Two-electron density-matrix bounds for H₂BNO, (12e, 10o)

The model geometry is planar C2v, with these bond lengths in Å: N–O 1.17; B–N 1.33; each B–H 1.20. Angles: O–N–B 180°, H1–B–N 116°. H is the Coulomb Hamiltonian of 12 electrons in the 10 natural orbitals of a ¹A₁ CASSCF/def2-SVP solution, with 5 inner orbitals (4 a₁, 1 b₂) kept full. This finite model is defined by its integrals in double precision, and its lower bounds say nothing about the continuum.

Orbitals (C2v labels; main atomic weights):
1 (a₁): on O; O 2s 85%
2 (b₁): O 2pπ
3 (a₁): σ(B–N); N 2s 51%, B 2p 23%
4 (a₁): σ(N–O); O 2p 54%, N 2p 38%
5 (b₁): π(B–N); N 2p 63%, B 2p 30%
6 (b₂): in-plane π(N–O); O 2p 59%, N 2p 40%
7 (b₂): in-plane π*(N–O); N 2p 55%, O 2p 39%
8 (b₁): π*(B–N); B 2p 61%, N 2p 24%
9 (a₁): σ*(N–O); O 2p 30%, N 2s 30%, N 2p 20%
10 (a₁): σ*(B–N); B 2p 34%, B 2s 24%, N 2p 20%

The determinant Φ with occupations |2222220000⟩ lies at −154.9257 hartree. E is H's lowest singlet eigenvalue, in millihartree (mEh) from there, and −E will be called the correlation energy. How closely does each positivity condition bound E, and what does it forbid?

Energy bounds are rounded outwards (lower ones down, upper ones up). The gaps and percentages that follow come from the printed numbers, and are rounded down where marked ≥.

⟨H⟩ is linear in the one- and two-electron density matrices (the moments), so its minimum under conditions that every state obeys is a lower bound, here certified in interval arithmetic. The minimizing moments are called the optimum. With annihilators a, occupations n = a†a and their total N, ⟨B†B⟩ ≥ 0 for any linear combination B of monomials aa (D), a†a† (Q) or a†a (G). For aaa (T1) or a†aa (T2), the three-electron terms cancel in ⟨B†B + BB†⟩ ≥ 0. The moments are spin-invariant, and obey the sum rules ⟨X(N − 12)⟩ = ⟨XS_z⟩ = 0 for X = 1 or a†a. So the 12 electrons form 21 singlet and 45 triplet pairs, and the 8 holes 10 and 18. The 821 distinct moments fill blocks of these sizes.
operators | A₁ | A₂ | B₁ | B₂
D, Q, spin 0 | 24 | 6 | 15 | 10
D, Q, spin 1 | 14 | 6 | 15 | 10
G, spin 0 | 38 | 12 | 30 | 20
G, spin 1 | 38 | 12 | 30 | 20
T1, spin 1/2 | 105 | 60 | 95 | 70
T1, spin 3/2 | 30 | 30 | 34 | 26
T2, spin 1/2 | 320 | 180 | 288 | 212
T2, spin 3/2 | 135 | 90 | 129 | 96

H couples Φ by V = 205 mEh to a function with occupations |2222202000⟩ that lies Δ = 890 above it, so those two alone reach about Δ/2 − √(V² + Δ²/4) = −45. Full CI (3,644 ¹A₁ functions) gives a state Ψ with the leading weights |2222220000⟩ 0.914, |2222202000⟩ 0.026, |2222020200⟩ 0.015, |2221211010⟩ 0.010, |2122211100⟩ 0.0057, |2212120101⟩ 0.0038 and occupations 1.997, 1.988, 1.985, 1.973, 1.956, 1.922, 0.082, 0.053, 0.030, 0.013. Ψ proves E ≤ −164.472 and is numerically exact, so a lower bound's gap to that is its own slack. Among cheaper upper bounds, CISD (104 functions) gives −152.2, CISDT (487 functions) gives −155.2 and CISDTQ (1,457 functions) gives −164.04.

In the ladder, Pauli caps each spin orbital at one electron. An eigenvalue is the least value of a condition's mean square over B with coefficients of norm 1, and the last column has those below −10⁻⁵ of the next two conditions, at each optimum.
conditions | E ≥ | gap | gap over −E | seconds | eigenvalues
D | −15114 | 14949.528 | 9089% | 0.3 | Q −4.8, G −29
D+Pauli | −11216 | 11051.528 | 6719% | 0.3 | Q −1.0, G −8.4
DQ | −1142 | 977.528 | 594% | 0.3 | G −1.5, T1 −0.31
DG | −228.1 | 63.628 | 39% | 0.6 | Q −0.12, T1 −0.12
DQG | −189.4 | 24.928 | 15% | 0.7 | T1 −0.0067, T2 −0.013
DQG+T1 | −178.04 | 13.568 | 8.2% | 1.6 | T2 −0.0058
DQG+T2 | −165.490 | 1.018 | 0.62% | 11 | –
DQG+T1+T2 | −165.490 | 1.018 | 0.62% | 13 | –

D alone lets orbital 1 [on O] hold 5.47 electrons, and Pauli closes 26% of the D gap.

The D+Pauli optimum violates Q, for example on orbital 3 [σ(B–N)]. For B = a†₃↑a†₃↓, B†B = (1−n₃↑)(1−n₃↓) = 1 − n₃↑ − n₃↓ + n₃↑n₃↓ has the mean 0.003 in Ψ, but −0.883 in that optimum. In all, Q closes 91% of the D+Pauli gap. Imposing this inequality alone gives E ≥ −11055, or 1.6% of the gain from Q.

The DQ optimum violates G, for example on orbitals 6 [in-plane π(N–O)] and 7 [in-plane π*(N–O)]. Take B₁ = a†₇↓a₆↓ and B₂ = a†₆↑a₇↑.
rounded mean of | Ψ | DQ
B₁†B₁ = n₆↓(1−n₇↓) = n₆↓ − n₆↓n₇↓ | 0.958 | 0.481
B₂†B₂ = (1−n₆↑)n₇↑ = n₇↑ − n₆↑n₇↑ | 0.037 | 0.065
B₁†B₂ = a†₆↓a₇↓a†₆↑a₇↑ = a†₆↑a†₆↓a₇↓a₇↑ | −0.163 | −0.398
In the last column the cross term's size exceeds the Cauchy–Schwarz limit √(0.481×0.065) = 0.177. For B = B₁ + B₂, ⟨B†B⟩ = 0.481 + 0.065 − 2×0.398 = −0.250, against 0.669 in Ψ. In all, G closes 97% of the DQ gap. Imposing this 2×2 block alone gains next to nothing. All of G on these 2 orbitals gives E ≥ −1140, or 0.2% of the gain from G.

The DG optimum violates Q, for example on orbital 2 [O 2pπ]. For B = a†₂↑a†₂↓, B†B = (1−n₂↑)(1−n₂↓) = 1 − n₂↑ − n₂↓ + n₂↑n₂↓ has the mean 0.001 in Ψ, but −0.022 in that optimum. In all, Q closes 61% of the DG gap. Imposing this inequality alone gives E ≥ −226.2, or 4.9% of the gain from Q.

The DQG optimum violates T1, for example on orbitals 2 [O 2pπ], 5 [π(B–N)] and 8 [π*(B–N)]. For B = a₈↑a₅↑a₂↑ (braces are anticommutators), {B†, B} = n₂↑n₅↑n₈↑ + (1−n₂↑)(1−n₅↑)(1−n₈↑) = 1 − n₂↑ − n₅↑ − n₈↑ + n₂↑n₅↑ + n₂↑n₈↑ + n₅↑n₈↑ has the mean 0.001 in Ψ, but −0.003 in that optimum. In all, T1 closes 46% of the DQG gap. Imposing this inequality alone gives E ≥ −189.1, or 2.6% of the gain from T1. All of T1 on these 3 orbitals gives E ≥ −189.1, or 2.6% of that gain.

The DQG optimum violates T2, for example on orbitals 2 [O 2pπ], 4 [σ(N–O)], 5 [π(B–N)], 8 [π*(B–N)] and 9 [σ*(N–O)]. Take B₁ = a†₄↑a₅↑a₂↑ and B₂ = a†₉↑a₈↑a₅↑.
rounded mean of | Ψ | DQG
{B₁†, B₁} = n₂↑(1−n₄↑)n₅↑ + (1−n₂↑)n₄↑(1−n₅↑) = n₄↑ − n₂↑n₄↑ + n₂↑n₅↑ − n₄↑n₅↑ | 0.0123 | 0.0144
{B₂†, B₂} = n₅↑n₈↑(1−n₉↑) + (1−n₅↑)(1−n₈↑)n₉↑ | 0.0065 | 0.0008
{B₁†, B₂} = −[n₅↑ + (1−n₅↑)]a†₂↑a†₉↑a₈↑a₄↑ = −a†₂↑a†₉↑a₈↑a₄↑ | −0.0063 | −0.0081
In the last column the cross term's size exceeds the Cauchy–Schwarz limit √(0.0144×0.0008) = 0.0034. For B = B₁ + 2B₂, ⟨B†B + BB†⟩ = 0.0144 + 4×0.0008 − 4×0.0081 = −0.0148, against 0.0131 in Ψ. In all, T2 closes 96% of the DQG gap. Imposing this 2×2 block alone gives E ≥ −189.1, or 1.3% of the gain from T2. All of T2 on these 5 orbitals gives E ≥ −188.2, or 5.0% of that gain.

The DQG+T1 optimum violates T2, for example on orbitals 4 [σ(N–O)], 7 [in-plane π*(N–O)], 9 [σ*(N–O)] and 10 [σ*(B–N)]. Take B₁ = a†₇↓a₇↑a₄↑, B₂ = a†₉↓a₁₀↑a₄↑ and B₃ = a†₉↓a₉↑a₄↑.
rounded mean of | Ψ | DQG+T1
{B₁†, B₁} = n₄↑n₇↑(1−n₇↓) + (1−n₄↑)(1−n₇↑)n₇↓ = n₇↓ + n₄↑n₇↑ − n₄↑n₇↓ − n₇↑n₇↓ | 0.01165 | 0.01407
{B₂†, B₂} = n₄↑(1−n₉↓)n₁₀↑ + (1−n₄↑)n₉↓(1−n₁₀↑) | 0.00830 | 0.00805
{B₃†, B₃} = n₄↑n₉↑(1−n₉↓) + (1−n₄↑)(1−n₉↑)n₉↓ | 0.00335 | 0.00173
{B₁†, B₂} = [n₄↑ + (1−n₄↑)]a†₇↑a†₉↓a₁₀↑a₇↓ = a†₇↑a†₉↓a₁₀↑a₇↓ | 0.00009 | 0.00005
{B₁†, B₃} = [n₄↑ + (1−n₄↑)]a†₇↑a†₉↓a₉↑a₇↓ = a†₇↑a†₉↓a₉↑a₇↓ | −0.00241 | −0.00329
{B₂†, B₃} = [n₄↑(1−n₉↓) − (1−n₄↑)n₉↓]a†₁₀↑a₉↑ = (n₄↑ − n₉↓)a†₁₀↑a₉↑ | 0.00343 | 0.00348
For B = B₁ − B₂ + 3B₃, the last column gives ⟨B†B + BB†⟩ = 0.01407 + 0.00805 + 9×0.00173 − 2×0.00005 − 6×0.00329 − 6×0.00348 = −0.00303, against 0.01488 in Ψ. In all, T2 closes 92% of the DQG+T1 gap. Imposing this 3×3 block alone gives E ≥ −178.01, or 0.2% of the gain from T2. All of T2 on these 4 orbitals gives E ≥ −177.96, or 0.6% of that gain.

The optima's moments, here and above, are uncertified. In this selection, n with no arrow counts both spins, and S is an orbital's spin.
rounded mean of | Ψ | DQG+T1+T2 | DQG+T1 | DQG | DQ
n₁ | 1.997 | 1.997 | 1.996 | 1.996 | 1.817
n₂ | 1.988 | 1.988 | 1.981 | 1.978 | 1.536
n₃ | 1.985 | 1.984 | 1.982 | 1.978 | 1.691
n₄ | 1.973 | 1.972 | 1.971 | 1.970 | 1.694
n₅ | 1.956 | 1.955 | 1.943 | 1.944 | 1.628
n₆ | 1.922 | 1.921 | 1.917 | 1.912 | 1.636
n₇ | 0.082 | 0.084 | 0.103 | 0.111 | 0.802
n₈ | 0.053 | 0.054 | 0.056 | 0.056 | 0.430
n₉ | 0.030 | 0.031 | 0.036 | 0.037 | 0.433
n₁₀ | 0.013 | 0.014 | 0.015 | 0.019 | 0.334
a†₇↑a†₇↓a₆↓a₆↑ | −0.163 | −0.163 | −0.168 | −0.171 | −0.398
a†₈↑a†₈↓a₅↓a₅↑ | −0.125 | −0.125 | −0.130 | −0.131 | −0.228
a†₉↑a†₉↓a₄↓a₄↑ | −0.059 | −0.060 | −0.065 | −0.065 | −0.174
S₆·S₇ | −0.012 | −0.012 | −0.012 | −0.011 | 0.087
S₄·S₉ | −0.010 | −0.009 | −0.010 | −0.011 | 0.002

So −165.490 ≤ E ≤ −164.472. CISD provably holds at least 152.2/189.4 ≥ 80.3% of the correlation energy by DQG, and 152.2/165.490 ≥ 91.9% by DQG+T1+T2.